The low levels of NeH₄¹³⁺ as a centred flattened tetrahedron

Nucleus 1 (charge 10) is at (0,0,0); nuclei 2,3 (charge 1) are at height z = 0.56, 1.92 from the z axis, at azimuths 0° and 180°; nuclei 4,5 (charge 1) are at height z = −0.56, 1.92 from the z axis, at azimuths 90° and 270°. They are held fixed. An electron in ℝ³, at distances r₁, …, r₅ from them, has H = −½Δ − 10/r₁ − 1/r₂ − 1/r₃ − 1/r₄ − 1/r₅ in atomic units. Which levels lie below −6.125, and in what order?

Bounds are rounded outwards (lower ones down, upper ones up). Gaps come from the printed bounds.

The point group D₂d makes the sites within {2–5} equivalent. Its 5 symmetry sectors are named here by a function that belongs to each, about the centroid, (s) being the invariant one; (x,y) is 2-fold. The second level of (s) is called 2(s). One s orbital on each of the 5 sites spans 2×(s), (x,y) and (z), and the 15 p orbitals span 2×(s), 4×(x,y), 3×(z), (xy) and (xyz).

Charge 10 alone has shells at −50, −25/2 and −50/9, and the others add −2.00 at its site. First-order perturbation theory within each shell is uncertified, and its states, described in brackets, needn't resemble the true ones. Matched to each sector's levels by rank, it puts 1(s) (1s) near −52.00, 1(x,y) (2p) near −14.51, 2(s) (2s) near −14.50, 1(z) (2p) near −14.48, 2(z) (mostly 3d) near −7.681, 2(x,y) (mostly 3p) near −7.636, 3(s) (mostly 3s) near −7.632, 1(xy) (3d) near −7.571, 3(x,y) (mostly 3d) near −7.485, 3(z) (mostly 3p) near −7.403 and 4(s) (mostly 3d) near −7.400.

By Birman–Schwinger, the levels below −(3.5)²/2 are as many as the eigenvalues above 3.5 of Σ ZᵢPᵢₙ/n, where Zᵢ is site i's charge and Pᵢₙ projects on its shell n of Sturmians (hydrogen orbitals with exponent 3.5) in the inner product of −½Δ + 6.125. Past shell N, replacing 1/n by 0 can only lower that count, and by 1/(N+1) only raise it. The larger count is finite once 14/(N+1) < 3.5, from N = 4 on. Interval arithmetic gives these numbers of levels in each sector, and of states in all:
N | (s) | (x,y) | (z) | (xy) | others | states | time
2 | ≥2 | ≥1 | ≥1 | ≥0 | ≥0 | ≥5 | 20 ms
3 | ≥3 | ≥2 | ≥1 | ≥0 | ≥0 | ≥8 | 20 ms
4 | 3–5 | 2–4 | 3–4 | 1 | 0 | 11–18 | 50 ms
6 | 4 | 3 | 3 | 1 | 0 | 14 | 90 ms
So exactly 14 states, not counting spin, lie below −6.125.

Moving the exponent from 3.5 until a count changes encloses each level E.
level | N=4 (0.3 s) | N=8 (0.7 s) | N=13 (8.9 s) | functions | last gap/(−E)
1(s) | [−58.4, −49.9] | [−54.6, −50.0] | [−53.0, −50.7] | 583 | 5%
2(s) | [−16.9, −12.7] | [−15.3, −14.1] | [−14.89, −14.20] | 583 | 5%
3(s) | [−8.87, −6.48] | [−7.98, −7.45] | [−7.82, −7.58] | 583 | 3%
4(s) | [−8.57, −5.85] | [−7.58, −7.10] | [−7.47, −7.33] | 583 | 2%
1(x,y) | [−16.9, −12.5] | [−15.1, −13.5] | [−14.63, −14.25] | 1022 | 3%
2(x,y) | [−8.83, −6.49] | [−7.96, −7.28] | [−7.75, −7.54] | 1022 | 3%
3(x,y) | [−8.60, −6.02] | [−7.63, −7.11] | [−7.52, −7.40] | 1022 | 2%
1(z) | [−16.9, −12.5] | [−15.0, −13.5] | [−14.60, −14.21] | 579 | 3%
2(z) | [−8.75, −6.26] | [−7.84, −7.39] | [−7.725, −7.659] | 579 | 0.9%
3(z) | [−8.62, −6.17] | [−7.72, −6.98] | [−7.51, −7.24] | 579 | 4%
1(xy) | [−8.63, −6.27] | [−7.69, −7.21] | [−7.588, −7.524] | 446 | 0.9%
Of 43 pairs of levels in different sectors, these columns order 22, 22 and 32. N = 13 proves 1(s) < (2(s), 1(x,y), 1(z), not fully ordered) < (3(s), 2(x,y), 2(z), 1(xy), not fully ordered) < (3(x,y), 3(z), 4(s), not fully ordered).

The counts are also what Lehmann's method needs. If (H−λ)(H+6.125) is negative on the span of m independent trial functions of a sector, the top m of its counted levels lie above λ. With Ritz's upper bounds, even-tempered s, p, d and f Gaussians of that symmetry give
1(s) in [−52.0016, −51.9999], 2(s) in [−14.5021, −14.5001], 3(s) in [−7.6720, −7.6627] and 4(s) in [−7.4176, −7.4092] (154 functions, 7.3 s);
1(x,y) in [−14.51246, −14.51146], 2(x,y) in [−7.6740, −7.6674] and 3(x,y) in [−7.4959, −7.4894] (184 functions, 18 s);
1(z) in [−14.4782, −14.4770], 2(z) in [−7.7098, −7.7061] and 3(z) in [−7.424, −7.412] (135 functions, 12 s);
1(xy) in [−7.5777, −7.5725] (54 functions, 5.5 s).
Taking the better of each pair of bounds, 1(s) < 1(x,y) < 2(s) < 1(z) < 2(z) < (2(x,y), 3(s), overlapping) < 1(xy) < 3(x,y) < (3(z), 4(s), overlapping).

The first excitation, to 1(x,y), costs between 37.4 and 37.5. Among the pairs of levels in different sectors that the first-order estimate orders, these bounds confirm 41 and reverse none.

With all lengths times 0.5, N = 13 gives 1(s) in [−54.38, −53.44], 1(x,y) in [−16.606, −16.536], 2(s) in [−16.68, −16.29], 1(z) in [−16.345, −16.271], 2(z) in [−9.882, −9.868], 2(x,y) in [−9.352, −9.302], 3(s) in [−9.28, −9.16], 1(xy) in [−9.1746, −9.1673], 3(x,y) in [−8.855, −8.811], 3(z) in [−8.559, −8.478] and 4(s) in [−8.65, −8.46]. These enclosures don't show that any pair changes order.